A lower bound worked in full for methylphosphine (CH₃PH₂) with C–H1 and C–H3 at 2.2 Å, (4e, 4o)

The model geometry is Cs, with these bond lengths in Å: C–P 1.86; C–H1, C–H3 1.10; C–H2 1.09; P–H4, P–H5 1.42. Angles: H2–C–P 114°, H1–C–P 109°, H4–P–C 97°. Dihedrals: H2–C–P–H4 −47°, H1–C–P–H4 75°, H3–C–P–H4 −169°. From there C–H1 and C–H3 are set to 2.2 Å, the pieces moving rigidly. H is the Coulomb Hamiltonian of 4 electrons in the 4 natural orbitals of a ¹A′ CASSCF/cc-pVDZ solution, with 11 inner orbitals (9 a′, 2 a″) kept full.

Orbitals (Cs labels; main atomic weights):
1 (a′): σ(C–H1, C–H3); H1/H3 1s 46%, C 2p 40%
2 (a″): σ(C–H1, C–H3); H1/H3 1s 55%, C 2p 43%
3 (a′): σ*(C–H1, C–H3); H1/H3 1s 53%, C 2p 32%
4 (a″): σ*(C–H1, C–H3); C 2p 53%, H1/H3 1s 44%

With E_pq = Σ_σ a†_pσ a_qσ, and leaving out the constant energy of the nuclei and inner orbitals, H = Σ h_pq E_pq + ½ Σ (pq|rs)(E_pq E_rs − δ_qr E_ps). The integrals below, rounded to whole millihartrees (mEh), define this finite model, whose lower bounds say nothing about the continuum. Those not related to them by permutation symmetry are zero.
h₁₁ = −1370, h₂₂ = −1284, h₃₃ = −1215, h₄₄ = −1175, h₁₃ = −160, h₂₄ = 115
(11|11) = 375, (22|22) = 341, (33|33) = 391, (44|44) = 391, (11|22) = 340, (11|33) = 377, (11|44) = 355, (22|33) = 346, (22|44) = 355, (33|44) = 365
(12|12) = 89, (13|13) = 126, (14|14) = 52, (23|23) = 74, (24|24) = 119, (34|34) = 90
(11|13) = 60, (11|24) = −31, (12|14) = 40, (12|23) = −59, (12|34) = −86, (13|22) = 18, (13|24) = −104, (13|33) = 49, (13|44) = 46, (14|23) = −61, (14|34) = −43, (22|24) = −22, (23|34) = 61, (24|33) = −18, (24|44) = −56

Enclose its lowest singlet energy E by a trial state and a certificate short enough to check.

Energy bounds are rounded outwards (lower ones down, upper ones up), and floors on eigenvalues and the certificate's constant are rounded down. Gaps come from the printed energies.

The determinant Φ with occupations |2200⟩ has E₀ = 2h₁₁ + 2h₂₂ + (11|11) + (22|22) + 4(11|22) − 2(12|12) = −3410. These orthogonal functions have its spin:
E₃₁²Φ/2, with coupling to Φ (13|13) = 126, lies −2h₁₁ + 2h₃₃ − (11|11) + (33|33) − 4(11|22) + 4(22|33) + 2(12|12) − 2(23|23) = 380 above it
E₄₂²Φ/2, with coupling to Φ (24|24) = 119, lies −2h₂₂ + 2h₄₄ − (22|22) + (44|44) − 4(11|22) + 4(11|44) + 2(12|12) − 2(14|14) = 402 above it
E₃₂E₄₁Φ, with squared norm 4 and coupling to Φ −2(13|24) + 4(14|23) = −36
E₃₁²E₄₂²Φ/4, with coupling to Φ 0
On Φ and these, H − E₀ has the lower triangle [0; 126, 380; 119, 0, 402; −36, 380, 380, 1672; 0, 119, 126, −36, 692]. The coefficients 1, −0.42, −0.39, 0.17, 0.13 give E ≤ −3410 − 154.7226/1.461 ≤ −3515.90. Full CI, which is numerically exact, gives E ≤ −3564.462, so the correlation energy E₀ − E is 154.462 mEh.

On 4 electrons, H is a sum over pairs of K = (h + h′)/3 + v, where h and h′ act on the pair's two electrons and v is their repulsion. A singlet has on average 3 singlet and 3 triplet pairs. Each costs at least K's lowest eigenvalue for its spin (the D condition). The normalized pair 11 has 2×(−1370)/3 + 375 = −538.3, and 12 has (−1370 − 1284)/3 + 340 ± 89. Here are K's blocks, as rounded lower triangles, each with a floor on its eigenvalues that was proved by exact elimination.
Singlet 11, 13, 22, 24, 33, 44: [−538.3; 9.4, −358.7; 89.0, −83.4, −515.0; 56.6, −147.0, 23.1, −345.7; 126.0, −6.1, 74.0, 86.3, −419.0; 52.0, −60.8, 119.0, −25.0, 90.0, −392.3] ≥ −651.9
Singlet 12, 14, 23, 34: [−455.7; 47.3, −441.3; −94.3, −190.0, −413.0; −165.0, −50.3, 81.3, −341.7] ≥ −624.8
Triplet 12, 14, 23, 34: [−633.7; −32.7, −545.3; −23.7, 18.0, −561.0; −43.0, 35.7, 40.7, −521.7] ≥ −653.3
Triplet 13, 24: [−610.7; −25.0, −583.7] ≥ −625.7
So E ≥ −3×651.9 − 3×653.3 = −3915.6, a gap of 227% of the correlation energy.

Holes give the Q condition. The full shell has the Fock elements F₁₁ = −1370 + 375 + 2×340 − 89 + 2×377 − 126 + 2×355 − 52 = 882, F₂₂ = −1284 + 341 + 2×340 − 89 + 2×346 − 74 + 2×355 − 119 = 857, F₃₃ = −1215 + 391 + 2×377 − 126 + 2×346 − 74 + 2×365 − 90 = 1062, F₄₄ = −1175 + 391 + 2×355 − 52 + 2×355 − 119 + 2×365 − 90 = 1105, F₁₃ = 179 and F₂₄ = −162, and the energy tr(h + F) = −1138. Its 4 holes have −F for h and the same repulsion, and form 3 singlet and 3 triplet pairs.
Singlet 11, 13, 22, 24, 33, 44: [−213.0; 0.5, −145.0; 89.0, −83.4, −230.3; 56.6, −147.0, 45.3, −180.0; 126.0, −15.1, 74.0, 86.3, −317.0; 52.0, −60.8, 119.0, −2.8, 90.0, −345.7] ≥ −465.2
Singlet 12, 14, 23, 34: [−150.7; 63.0, −255.3; −100.7, −190.0, −219.7; −165.0, −56.7, 97.0, −267.3] ≥ −432.5
Triplet 12, 14, 23, 34: [−328.7; −17.0, −359.3; −17.3, 18.0, −367.7; −43.0, 29.3, 25.0, −447.3] ≥ −468.7
Triplet 13, 24: [−397.0; −25.0, −418.0] ≥ −434.7
So E ≥ −1138 − 3×465.2 − 3×468.7 = −3939.7, a gap of 243%.

Subtracting squares first does better. Let γ_pq = ⟨E_pq⟩ and Γ_pq,rs = Σ_στ ⟨a†_pσ a†_qτ a_sτ a_rσ⟩ = Γ_qp,sr = Γ_rs,pq in a real state, so that ⟨H⟩ = Σ h_pq γ_pq + ½ Σ (pr|qs) Γ_pq,rs. ‖B‖² is ⟨B†B⟩ summed over any spin components, P†_pq = a†_p↑a†_q↓ + a†_q↑a†_p↓ (one term if p = q), and σ_pq = a†_p σ a_q with Pauli's matrices.
s₁ = ‖E₁₂ − E₃₄ − 0.43E₄₃ + 0.42E₂₁‖² = 0.1764γ₁₁ + γ₂₂ + 0.1849γ₃₃ + γ₄₄ + 1.1764Γ₁₂,₂₁ + 1.1849Γ₃₄,₄₃ + 0.84Γ₁₁,₂₂ − 1.7Γ₁₃,₂₄ − 2.3612Γ₁₄,₂₃ + 0.86Γ₃₃,₄₄
s₂ = ‖P†₂₂ + 0.81P†₁₁ + 0.41P†₃₃ + 0.37P†₄₄‖² = 1.9611 − 0.6561γ₁₁ − γ₂₂ − 0.1681γ₃₃ − 0.1369γ₄₄ + 0.32805Γ₁₁,₁₁ + 0.5Γ₂₂,₂₂ + 0.08405Γ₃₃,₃₃ + 0.06845Γ₄₄,₄₄ + 0.81Γ₁₁,₂₂ + 0.3321Γ₁₁,₃₃ + 0.2997Γ₁₁,₄₄ + 0.41Γ₂₂,₃₃ + 0.37Γ₂₂,₄₄ + 0.1517Γ₃₃,₄₄
s₃ = ‖P†₁₂ − 0.94P†₂₃ + 0.81P†₁₄ − 0.48P†₃₄‖² = 5.5402 − 1.6561γ₁₁ − 1.8836γ₂₂ − 1.114γ₃₃ − 0.8865γ₄₄ + 2.6576γ₁₃ − 2.5224γ₂₄ + Γ₁₂,₁₂ + Γ₁₂,₂₁ + 0.6561Γ₁₄,₁₄ + 0.6561Γ₁₄,₄₁ + 0.8836Γ₂₃,₂₃ + 0.8836Γ₂₃,₃₂ + 0.2304Γ₃₄,₃₄ + 0.2304Γ₃₄,₄₃ + 1.62Γ₁₂,₁₄ − 1.88Γ₁₂,₂₃ − 1.88Γ₁₂,₃₂ − 0.96Γ₁₂,₃₄ + 1.62Γ₁₂,₄₁ − 0.96Γ₁₂,₄₃ − 1.5228Γ₁₄,₂₃ − 1.5228Γ₁₄,₃₂ − 0.7776Γ₁₄,₃₄ − 0.7776Γ₁₄,₄₃ + 0.9024Γ₂₃,₃₄ + 0.9024Γ₂₃,₄₃
s₄ = ‖E₁₃ − 0.76E₂₄ + 0.52E₃₁ − 0.48E₄₂‖² = 0.2704γ₁₁ + 0.2304γ₂₂ + γ₃₃ + 0.5776γ₄₄ + 1.2704Γ₁₃,₃₁ + 0.808Γ₂₄,₄₂ + 1.04Γ₁₁,₃₃ − 1.7504Γ₁₂,₃₄ − 2.0192Γ₁₄,₃₂ + 0.7296Γ₂₂,₄₄
s₅ = ‖P†₂₂ + 0.92P†₂₄ − 0.91P†₁₃ + 0.23P†₄₄‖² = 4.4019 − 0.8281γ₁₁ − 1.8464γ₂₂ − 0.8281γ₃₃ − 0.8993γ₄₄ − 2.2632γ₂₄ + 0.8281Γ₁₃,₁₃ + 0.8281Γ₁₃,₃₁ + 0.5Γ₂₂,₂₂ + 0.8464Γ₂₄,₂₄ + 0.8464Γ₂₄,₄₂ + 0.02645Γ₄₄,₄₄ − 1.82Γ₁₃,₂₂ − 1.6744Γ₁₃,₂₄ − 1.6744Γ₁₃,₄₂ − 0.4186Γ₁₃,₄₄ + 1.84Γ₂₂,₂₄ + 0.23Γ₂₂,₄₄ + 0.4232Γ₂₄,₄₄
s₆ = ‖E₁₄ − 0.6E₁₂ + 0.31E₂₁ − 0.19E₃₂‖² = 0.0961γ₁₁ + 0.3961γ₂₂ + γ₄₄ − 1.2γ₂₄ + 0.4561Γ₁₂,₂₁ + Γ₁₄,₄₁ + 0.0361Γ₂₃,₃₂ − 0.372Γ₁₁,₂₂ + 0.62Γ₁₁,₂₄ + 0.228Γ₁₂,₂₃ − 1.2Γ₁₂,₄₁ − 0.38Γ₁₂,₄₃ − 0.1178Γ₁₃,₂₂
s₇ = ‖σ₂₂ + 0.8σ₁₁ − 0.36σ₁₃‖² = 1.92γ₁₁ + 3γ₂₂ + 0.3888γ₃₃ − 1.728γ₁₃ − 1.92Γ₁₁,₁₁ − 1.6Γ₁₂,₁₂ − 3.2Γ₁₂,₂₁ − 0.2592Γ₁₃,₁₃ − 0.1296Γ₁₃,₃₁ − 3Γ₂₂,₂₂ + 1.728Γ₁₁,₁₃ + 1.44Γ₁₂,₂₃ + 0.72Γ₁₂,₃₂
s₈ = ‖P†₁₃ − 0.79P†₂₄ − 0.72P†₁₁ − 0.3P†₃₃‖² = 3.8566 − 1.5184γ₁₁ − 0.6241γ₂₂ − 1.09γ₃₃ − 0.6241γ₄₄ + 2.04γ₁₃ + 0.2592Γ₁₁,₁₁ + Γ₁₃,₁₃ + Γ₁₃,₃₁ + 0.6241Γ₂₄,₂₄ + 0.6241Γ₂₄,₄₂ + 0.045Γ₃₃,₃₃ − 1.44Γ₁₁,₁₃ + 1.1376Γ₁₁,₂₄ + 0.216Γ₁₁,₃₃ − 1.58Γ₁₃,₂₄ − 0.6Γ₁₃,₃₃ − 1.58Γ₁₃,₄₂ + 0.474Γ₂₄,₃₃
s₉ = ‖P†₂₃ + 0.83P†₁₂ − 0.35P†₃₄ − 0.07P†₁₄‖² = 3.6326 − 0.6938γ₁₁ − 1.6889γ₂₂ − 1.1225γ₃₃ − 0.1274γ₄₄ − 1.709γ₁₃ + 0.8162γ₂₄ + 0.6889Γ₁₂,₁₂ + 0.6889Γ₁₂,₂₁ + 0.0049Γ₁₄,₁₄ + 0.0049Γ₁₄,₄₁ + Γ₂₃,₂₃ + Γ₂₃,₃₂ + 0.1225Γ₃₄,₃₄ + 0.1225Γ₃₄,₄₃ − 0.1162Γ₁₂,₁₄ + 1.66Γ₁₂,₂₃ + 1.66Γ₁₂,₃₂ − 0.581Γ₁₂,₃₄ − 0.1162Γ₁₂,₄₁ − 0.581Γ₁₂,₄₃ − 0.14Γ₁₄,₂₃ − 0.14Γ₁₄,₃₂ + 0.049Γ₁₄,₃₄ + 0.049Γ₁₄,₄₃ − 0.7Γ₂₃,₃₄ − 0.7Γ₂₃,₄₃
s₁₀ = ‖E₂₁ − 0.81E₄₃ − 0.44E₁₂ + 0.33E₃₄‖² = γ₁₁ + 0.1936γ₂₂ + 0.6561γ₃₃ + 0.1089γ₄₄ + 1.1936Γ₁₂,₂₁ + 0.765Γ₃₄,₄₃ − 0.88Γ₁₁,₂₂ + 1.3728Γ₁₃,₂₄ − 1.9104Γ₁₄,₂₃ − 0.5346Γ₃₃,₄₄

In ⟨H⟩ − 19s₁ − 81.5s₂ − 57.7s₃ − 53s₄ − 46s₅ − 24s₆ − 3.9s₇ − 20s₈ − 7.8s₉ − s₁₀, these coefficients change:
constant: −1.9611×81.5 − 5.5402×57.7 − 4.4019×46 − 3.8566×20 − 3.6326×7.8 ≥ −787.46
γ₁₁: −1370 − 0.1764×19 + 0.6561×81.5 + 1.6561×57.7 − 0.2704×53 + 0.8281×46 − 0.0961×24 − 1.92×3.9 + 1.5184×20 + 0.6938×7.8 − 1 ≈ −1175.58
γ₂₂: −1284 − 19 + 81.5 + 1.8836×57.7 − 0.2304×53 + 1.8464×46 − 0.3961×24 − 3×3.9 + 0.6241×20 + 1.6889×7.8 − 0.1936×1 ≈ −1035.84
γ₃₃: −1215 − 0.1849×19 + 0.1681×81.5 + 1.114×57.7 − 53 + 0.8281×46 − 0.3888×3.9 + 1.09×20 + 1.1225×7.8 − 0.6561×1 ≈ −1127.06
γ₄₄: −1175 − 19 + 0.1369×81.5 + 0.8865×57.7 − 0.5776×53 + 0.8993×46 − 24 + 0.6241×20 + 0.1274×7.8 − 0.1089×1 ≈ −1131.57
γ₁₃: −320 − 2.6576×57.7 + 1.728×3.9 − 2.04×20 + 1.709×7.8 ≈ −494.07
γ₂₄: 230 + 2.5224×57.7 + 2.2632×46 + 1.2×24 − 0.8162×7.8 ≈ 502.08
Γ₁₁,₁₁: 187.5 − 0.32805×81.5 + 1.92×3.9 − 0.2592×20 ≈ 163.07
Γ₁₂,₁₂: 340 − 57.7 + 1.6×3.9 − 0.6889×7.8 ≈ 283.17
Γ₁₂,₂₁: 89 − 1.1764×19 − 57.7 − 0.4561×24 + 3.2×3.9 − 0.6889×7.8 − 1.1936×1 ≈ 3.91
Γ₁₃,₁₃: 377 − 0.8281×46 + 0.2592×3.9 − 20 ≈ 319.92
Γ₁₃,₃₁: 126 − 1.2704×53 − 0.8281×46 + 0.1296×3.9 − 20 ≈ 1.08
Γ₁₄,₁₄: 355 − 0.6561×57.7 − 0.0049×7.8 ≈ 317.1
Γ₁₄,₄₁: 52 − 0.6561×57.7 − 24 − 0.0049×7.8 ≈ −9.9
Γ₂₂,₂₂: 170.5 − 0.5×81.5 − 0.5×46 + 3×3.9 = 118.45
Γ₂₃,₂₃: 346 − 0.8836×57.7 − 7.8 ≈ 287.22
Γ₂₃,₃₂: 74 − 0.8836×57.7 − 0.0361×24 − 7.8 ≈ 14.35
Γ₂₄,₂₄: 355 − 0.8464×46 − 0.6241×20 ≈ 303.58
Γ₂₄,₄₂: 119 − 0.808×53 − 0.8464×46 − 0.6241×20 ≈ 24.76
Γ₃₃,₃₃: 195.5 − 0.08405×81.5 − 0.045×20 ≈ 187.75
Γ₃₄,₃₄: 365 − 0.2304×57.7 − 0.1225×7.8 ≈ 350.75
Γ₃₄,₄₃: 90 − 1.1849×19 − 0.2304×57.7 − 0.1225×7.8 − 0.765×1 ≈ 52.47
Γ₄₄,₄₄: 195.5 − 0.06845×81.5 − 0.02645×46 ≈ 188.7
Γ₁₁,₁₃: 120 − 1.728×3.9 + 1.44×20 ≈ 142.06
Γ₁₁,₂₂: 89 − 0.84×19 − 0.81×81.5 + 0.372×24 + 0.88×1 ≈ 16.83
Γ₁₁,₂₄: 80 − 0.62×24 − 1.1376×20 ≈ 42.37
Γ₁₁,₃₃: 126 − 0.3321×81.5 − 1.04×53 − 0.216×20 ≈ 39.49
Γ₁₁,₄₄: 52 − 0.2997×81.5 ≈ 27.57
Γ₁₂,₁₄: −62 − 1.62×57.7 + 0.1162×7.8 ≈ −154.57
Γ₁₂,₂₃: −118 + 1.88×57.7 − 0.228×24 − 1.44×3.9 − 1.66×7.8 = −33.56
Γ₁₂,₃₂: 36 + 1.88×57.7 − 0.72×3.9 − 1.66×7.8 = 128.72
Γ₁₂,₃₄: −208 + 0.96×57.7 + 1.7504×53 + 0.581×7.8 ≈ −55.31
Γ₁₂,₄₁: 80 − 1.62×57.7 + 1.2×24 + 0.1162×7.8 ≈ 16.23
Γ₁₂,₄₃: −122 + 0.96×57.7 + 0.38×24 + 0.581×7.8 ≈ −52.96
Γ₁₃,₂₂: −118 + 1.82×46 + 0.1178×24 ≈ −31.45
Γ₁₃,₂₄: −172 + 1.7×19 + 1.6744×46 + 1.58×20 − 1.3728×1 ≈ −32.45
Γ₁₃,₃₃: 98 + 0.6×20 = 110
Γ₁₃,₄₂: −122 + 1.6744×46 + 1.58×20 ≈ −13.38
Γ₁₃,₄₄: −86 + 0.4186×46 ≈ −66.74
Γ₁₄,₂₃: −172 + 2.3612×19 + 1.5228×57.7 + 0.14×7.8 + 1.9104×1 ≈ −36.27
Γ₁₄,₃₂: −208 + 1.5228×57.7 + 2.0192×53 + 0.14×7.8 ≈ −12.02
Γ₁₄,₃₄: 92 + 0.7776×57.7 − 0.049×7.8 ≈ 136.49
Γ₁₄,₄₃: −86 + 0.7776×57.7 − 0.049×7.8 ≈ −41.51
Γ₂₂,₂₄: −44 − 1.84×46 = −128.64
Γ₂₂,₃₃: 74 − 0.41×81.5 ≈ 40.59
Γ₂₂,₄₄: 119 − 0.37×81.5 − 0.7296×53 − 0.23×46 ≈ 39.6
Γ₂₃,₃₄: 122 − 0.9024×57.7 + 0.7×7.8 ≈ 75.39
Γ₂₃,₄₃: −36 − 0.9024×57.7 + 0.7×7.8 ≈ −82.61
Γ₂₄,₃₃: 122 − 0.474×20 = 112.52
Γ₂₄,₄₄: −112 − 0.4232×46 ≈ −131.47
Γ₃₃,₄₄: 90 − 0.86×19 − 0.1517×81.5 + 0.5346×1 ≈ 61.83
Sharing each, unrounded, among its equal moments gives new integrals, and a new K.
Singlet 11, 13, 22, 24, 33, 44: [−457.58; −16.00, −446.55; 16.83, −22.24, −453.66; 29.96, −22.91, 27.38, −394.13; 39.49, −38.67, 40.59, 79.56, −375.87; 27.57, −47.20, 39.60, 25.38, 61.83, −376.97] ≥ −474.01
Singlet 12, 14, 23, 34: [−450.06; 14.51, −461.84; −34.77, −24.15, −419.40; −54.13, −34.86, 80.07, −349.65] ≥ −473.93
Triplet 12, 14, 23, 34: [−457.89; −1.72, −442.05; 1.21, −12.12, −448.10; −1.17, 6.65, −4.68, −454.60] ≥ −458.30
Triplet 13, 24: [−448.71; −9.54, −443.65] ≥ −456.05
So E ≥ −787.46 − 3×474.01 − 3×458.30 = −3584.39, a gap of 13%, and with the short trial state −3584.39 ≤ E ≤ −3515.90.

What each square buys, with the weights optimized afresh each time:
square | E ≥ with those up to it | E ≥ with all but it
s₁ | −3801 | −3636.1
s₂ | −3775 | −3663.2
s₃ | −3747.8 | −3719.9
s₄ | −3642.6 | −3733.5
s₅ | −3610.6 | −3638.1
s₆ | −3598.1 | −3608.1
s₇ | −3596.5 | −3597.1
s₈ | −3592.8 | −3596.5
s₉ | −3583.9 | −3591.1
s₁₀ | −3583.2 | −3583.9

A semidefinite program over all squares of aa, a†a† and a†a (DQG) certifies −3568.36 (a gap of 2.5%, in 0.05 s). Adding T1 and T2′, the sums of two squares of cubic operators whose three-electron terms cancel, gives −3564.565 (a gap of 0.067%, in 0.1 s).